Onsager's bound for 40 ions in a round harmonic trap

40 classical point ions move in three dimensions: 30 of kind A (charge q = 2, stiffness s = 1) and 10 of kind B (charge q = 1, stiffness s = 8). A pair at distance r has the energy qq′/r, and the trap gives each particle qsρ²/2, where ρ is its distance from the centre. A charge 10 of the same sign is fixed at the centre. Enclose the lowest energy E₀.

Bounds are rounded outwards (lower ones down, upper ones up). Percentage gaps come from the printed bounds.

Onsager's idea is to smear each charge over a ball of radius a. By Newton's theorem that can only lower the repulsions, and it adds the self-energy 3q²/(5a). The result is a charged fluid, whose energy is convex in its density, so it can't lie below the fluid's equilibrium.

The fluid. A layer that encloses the charge y balances at ρ³ = y/s, and adds (3/2)(sy²)^(1/3) per unit charge, whose integral is 0.9(sy⁵)^(1/3). Stiffer kinds lie inside, with empty gaps between them.
kind | y | ρ | energy
B | 10 to 20 | 1.077 to 1.357 | 181.70
A | 20 to 80 | 2.714 to 4.309 | 1204.15
The total is 1385.85.

Smearing also raises a particle's trap energy by (3/10)qsa². The two costs are least at a³ = q/s, when the ball has the fluid's density, and then total 0.9q²/a. The table uses the unrounded a.
kind | a | cost each | cost in all
A | 1.2599 | 2.85732 | 85.72
B | 0.5 | 1.8 | 18.00
Subtracting 103.72 gives E₀ ≥ 1282.13.

The best of 300 numerical descents gives 1282.13 ≤ E₀ ≤ 1289.42. Its particles lie at these ρ:
kind | fluid | crystal | 2a | median distance to the nearest particle of any kind
A | 2.71–4.31 | 30 at 3.53 | 2.52 | 2.25
B | 1.08–1.36 | 10 at 1.18–1.19 | 1.00 | 1.27

Overlapping balls account for 0.2% of the gap (uncertified, from unrounded values): 64 AA pairs within 2.52, the closest at 2.24. The rest is the smeared crystal's energy above the fluid's. Relative to the correlation energy, 96.43, by which the crystal undercuts the 1385.85 of the fluid, the gap is 7.6%. Other shapes, each at its best size, do no better:
smearing | lower bound | gap
hollow spheres | 1276.9 | 13%
Gaussian clouds | 1278.6 | 11%
balls of one radius, 0.976 | 1265.9 | 24%

By the virial theorem the trap holds a third of E₀, so in any ground state its energy is between 427.37 and 429.81.